Weighted cluster bounds for the two-orbital Kanamori model on the tetragonal lattice at n = 2

Spin-½ electrons move on an infinite three-dimensional lattice. Each site i also has a second orbital, labelled i′. The bond vectors, in the lattice basis, are of two types:
  α (in the layers): (1,0,0), (0,1,0), with t = 1, t′ = 0.5
  β (between layers): (0,0,1), with t = 0.3, t′ = 0.15
Each site has six bonds.

  H = Σ_bonds [−t T_ij − t′ T_i′j′] + Σ_sites [(U/2) q_i² + (U₂/2) q_i′² + U′ q_i q_i′ − J_H(2 S_i·S_i′ + (1/2) q_i q_i′ − P_ii′)],

with T_ij = Σ_σ (c†_iσ c_jσ + h.c.), q_i = n_i − 1, S_i the spin at i and P_ij = c†_i↑ c†_i↓ c_j↓ c_j↑ + h.c. Here U = 2, U₂ = 2, U′ = 1.6 and J_H = 0.2. There are n = 2 electrons per site, and e is the ground-state energy per site. How well do clusters of 2 to 4 sites bound e from below?

Bounds are rounded outwards (lower ones down, upper ones up), and levels are rounded down unless marked “about”. Unless stated otherwise, gaps and percentages come from the printed numbers.

Single bonds. Sharing each site's terms equally among its bonds writes H as a sum of two-site operators h.
  α, 2 per cell: h = −T_12 − 0.5 T_1′2′ + (1/6)(q_1² + q_1′² + q_2² + q_2′²) + 0.25(q_1 q_1′ + q_2 q_2′) − (1/15)(S_1·S_1′ + S_2·S_2′) + (1/30)(P_11′ + P_22′). With N = 0 to 8 electrons the lowest levels are 7/6, −0.25, −1.5073, −2.1829, −2.7025, −2.1829, −1.5073, −0.25 and 7/6.
  β, 1 per cell: h = −0.3 T_12 − 0.15 T_1′2′ + (1/6)(q_1² + q_1′² + q_2² + q_2′²) + 0.25(q_1 q_1′ + q_2 q_2′) − (1/15)(S_1·S_1′ + S_2·S_2′) + (1/30)(P_11′ + P_22′). The levels are 7/6, 0.45, −0.1235, −0.4616, −0.6561, −0.4616, −0.1235, 0.45 and 7/6.
The minima add, so e ≥ 2 × (−2.7025) − 0.6561 = −6.0611.

Upper bounds come from trial states. Uncorrelated sites, filled at random so as to minimize just the on-site terms, have energy −0.1. A Hartree–Fock state in a doubled cell (local spins up to 0.35 per orbital, hardly any net spin) gives e ≤ −1.6114. Separate rods holding 1/2 of the bonds, in matrix-product states of bond dimension 50, give e ≤ −1.2627. A gap is the distance from a lower bound to −1.6114, relative to the energy −0.1 + 1.6114 = 1.5114 gained over the uncorrelated sites.

Anderson's clusters. Averaging a ground state over the lattice's symmetries keeps its energy and gives equivalent terms equal means. So if a cluster operator h has the same total coefficient, for each type of term, as one cell of H, then e = ⟨h⟩, which is at least the lowest level λ of h over all sectors of particle number and Sᶻ. Particle–hole symmetry makes a chemical potential unnecessary. A cluster's means refer to the lowest state of h, or to a mixture if there are several. The table gives the lower bound on e when each total is shared equally, and when the shares are optimized. Sites are named by position, so 100 is the site at (1,0,0).
row | sites | shape | bonds | largest sector | equal weights | optimized | gap | seconds
(a) | 000 001 010 | path | 1α 1β | 400 | −5.4918 | −5.2136 | 238% | 0.3
(b) | 000 001 010 011 | 4-ring | 2α 2β | 4900 | −5.1504 | −5.1504 | 234% | 1
(c) | 000 001 010 100 | star | 2α 1β | 4900 | −3.8083 | −3.5277 | 127% | 21
At equal size, optimized (c) beats (b) despite having fewer bonds.

Number the sites as listed, from 1. Row (a) has bonds α 13, β 12. In its certificate, h is the sum over rows of the coefficient times the average of the operators.
operators | equal share | mean at equal shares (uncertified) | optimized coefficient, rounded
q_i², total 1:
  q_1² | 1/3 | 0.47 | 0.62
  q_2² | 1/3 | 0.02 | 0
  q_3² | 1/3 | 0.46 | 0.38
q_i′², total 1:
  q_1′² | 1/3 | 0.43 | 0.63
  q_2′² | 1/3 | 0.01 | 0
  q_3′² | 1/3 | 0.43 | 0.37
q_i q_i′, total 1.5:
  q_1 q_1′ | 1/3 | −0.06 | 0.94
  q_2 q_2′ | 1/3 | −0.00008 | 0
  q_3 q_3′ | 1/3 | −0.06 | 0.56
S_i·S_i′, total −0.4:
  S_1·S_1′ | 1/3 | 0.01 | −0.26
  S_2·S_2′ | 1/3 | 0.24 | 0
  S_3·S_3′ | 1/3 | 0.01 | −0.14
P_ii′, total 0.2:
  P_11′ | 1/3 | −0.01 | 0.12
  P_22′ | 1/3 | −0.00001 | 0
  P_33′ | 1/3 | −0.01 | 0.08
The terms that leave no choice add −2 T_13 − T_1′3′ − 0.3 T_12 − 0.15 T_1′2′.
With 0, 1, 2, … electrons the lowest levels are about 3.50, 0.21, −2.58, −4.12, −5.213, −5.214, −5.214, −5.214, −5.213, −4.12, −2.58, 0.21, 3.50. The proved minimum gives e ≥ −5.2137. A separate certificate, not shown, has less rounded coefficients, and its own minimum over all particle numbers gives −5.2136. Equal weights let ⟨q_1²⟩ exceed ⟨q_2²⟩ by 0.45, and the optimum brings both to about 0.45.

Reweighting (a) gains 0.2782, or 7.2% of its gap at equal weights. By the unrounded bounds of separate runs, reweighting only q_i² with q_i′² gives 22% of that gain, only S_i·S_i′ gives 11%, only q_i q_i′ gives 3% and only P_ii′ gives under 1%. Reweighting all but q_i² with q_i′² gives 14%, all but S_i·S_i′ gives 94%, all but q_i q_i′ gives 38% and all but P_ii′ gives 95%.

The gap 3.6022 of (a) splits among the terms of H by the difference of their uncertified means:
term | coefficient per site | mean in the bound | in the best trial state | part of the gap
T_ij on α bonds | −2 | 1.95102 | 0.75562 | 2.3908
T_i′j′ on α bonds | −1 | 1.92120 | 0.63559 | 1.2856
q_i′² | 1 | 0.40172 | 0.25232 | −0.1494
q_i q_i′ | 1.5 | −0.07365 | 0.00000 | 0.1105
Five smaller terms, not listed, make up −0.0353.

Result: −3.5277 ≤ e ≤ −1.6114, a gap of 127%. The lower bound comes from row (c), by a separate certificate that is not shown.